(A + E)⊗e pseudo-Jahn–Teller model with a state-dependent frequency: third level of a sector

A level |s⟩ (σz = −1) and two degenerate levels |i⟩ (σz = +1) are mixed by two degenerate vibrations aᵢ. Their number of quanta, N = Σaᵢ†aᵢ, has no cut-off, and in units of one quantum
H = N + 0.5σz − 0.1σzN + Σᵢ(|s⟩⟨i| + |i⟩⟨s|)(aᵢ + aᵢ†).
Enclose the third-lowest eigenvalue E among the states that H connects to |s⟩ with no quanta.

Bounds are rounded outwards (lower ones down, upper ones up). Gaps come from the printed numbers.

Rotations and reflections leave one state for each N: (Σaᵢ†²)ʲ on the starting state for N = 2j, and Σaᵢ†|i⟩⟨s| on that for N = 2j+1. Raising an |s⟩ state gives Σaᵢaᵢ† = N + 2 as the squared norm, and lowering it gives N. In this chain d(n) = ⟨n|H|n⟩ and β(n) = ⟨n−1|H|n⟩², counting sites from 0.
d(2j) = 2j − 0.5 + 0.1(2j) = 2.2j − 0.5, β(2j) = 2j.
d(2j+1) = (2j+1) + 0.5 − 0.1(2j+1) = 1.8j + 1.4, β(2j+1) = 2j+2.
Thus d = −0.5, 1.4, 1.7, 3.2, 3.9, 5, 6.1, 6.8, … and β = 0, 2, 2, 4, 4, 6, 6, 8, ….

For any weight q > 0, a link can lower the energy by at most qψ(n)² + (β/q)ψ(n−1)², by a completed square. So H ≥ diag R, with R(n) = d(n) − q(n) − β(n+1)/q(n+1) and q(0) = 0. For the tail, q(2j) = 0.4(2j) and q(2j+1) = 0.4(2j+2) give
R(2j) = 2.2j − 0.5 − 0.4(2j) − 2.5 = 1.4j − 3,
R(2j+1) = 1.8j + 1.4 − 0.4(2j+2) − 2.5 = j − 1.9.
Beyond site 11, R(n) ≥ R(13) = 4.1 ≥ x = 0.951, so there the pivots of H − x, eliminated inwards by p(n) = d(n) − x − β(n+1)/p(n+1), are at least q(n). From q(12) = 4.8, rounding down:
p(11): 9.449 − 12/4.8 → 6.949
p(10): 9.549 − 12/6.949 → 7.822
p(9): 7.649 − 10/7.822 → 6.37
p(8): 7.349 − 10/6.37 → 5.779
p(7): 5.849 − 8/5.779 → 4.464
p(6): 5.149 − 8/4.464 → 3.356
p(5): 4.049 − 6/3.356 → 2.261
p(4): 2.949 − 6/2.261 → 0.295
p(3): 2.249 − 4/0.295 → −11.311
p(2): 0.749 + 4/11.311 → 1.102
p(1): 0.449 − 2/1.102 → −1.366
p(0): −1.451 + 2/1.366 → 0.013
With two negative pivots, Sylvester's law of inertia allows at most two levels below x, so E ≥ 0.951.

Cutting the chain after site 11 can only raise each level (Ritz). At x = 0.954, rounding up:
p(11): 9.446 → 9.446
p(10): 9.546 − 12/9.446 → 8.276
p(9): 7.646 − 10/8.276 → 6.438
p(8): 7.346 − 10/6.438 → 5.793
p(7): 5.846 − 8/5.793 → 4.466
p(6): 5.146 − 8/4.466 → 3.355
p(5): 4.046 − 6/3.355 → 2.258
p(4): 2.946 − 6/2.258 → 0.289
p(3): 2.246 − 4/0.289 → −11.594
p(2): 0.746 + 4/11.594 → 1.092
p(1): 0.446 − 2/1.092 → −1.385
p(0): −1.454 + 2/1.385 → −0.009
Three are negative, so E < 0.954.

Likewise, with more digits and enough sites to converge, for levels 1 to 4:
level | uncoupled | lower | upper
1 | −0.5 | −1.5097 | −1.5096
2 | 1.4 | −0.3385 | −0.3384
3 | 1.7 | 0.9526 | 0.9527
4 | 3.2 | 2.1448 | 2.1449
Levels 1 and 2 stay at least 1.17 apart.

Levels 2 to 4 have the mean spacing D ≈ 1.24. Each row is a separate certificate, whose pivots keep more digits than the worked ones.
last site kept | lower (pivots) | upper (chain cut there) | gap/D | time
2 | −0.90 (tail) | 3.24 | 3.3 | 4 ms
4 | 0.10 (tail) | 1.89 | 1.4 | 4 ms
6 | 0.82 | 1.13 | 0.25 | 5 ms
9 | 0.9472 | 0.9557 | 0.0069 | 4 ms
12 | 0.952615 | 0.952639 | 1.9e-5 | 3 ms
15 | 0.952627407 | 0.952627440 | 2.7e-8 | 4 ms
(tail): set by the least R further out.

The uncertified eigenvector's largest weights are 25% on site 5, 21% on site 4 and 15% on site 2, with ⟨N⟩ ≈ 3.84 and ⟨σz⟩ ≈ −0.193.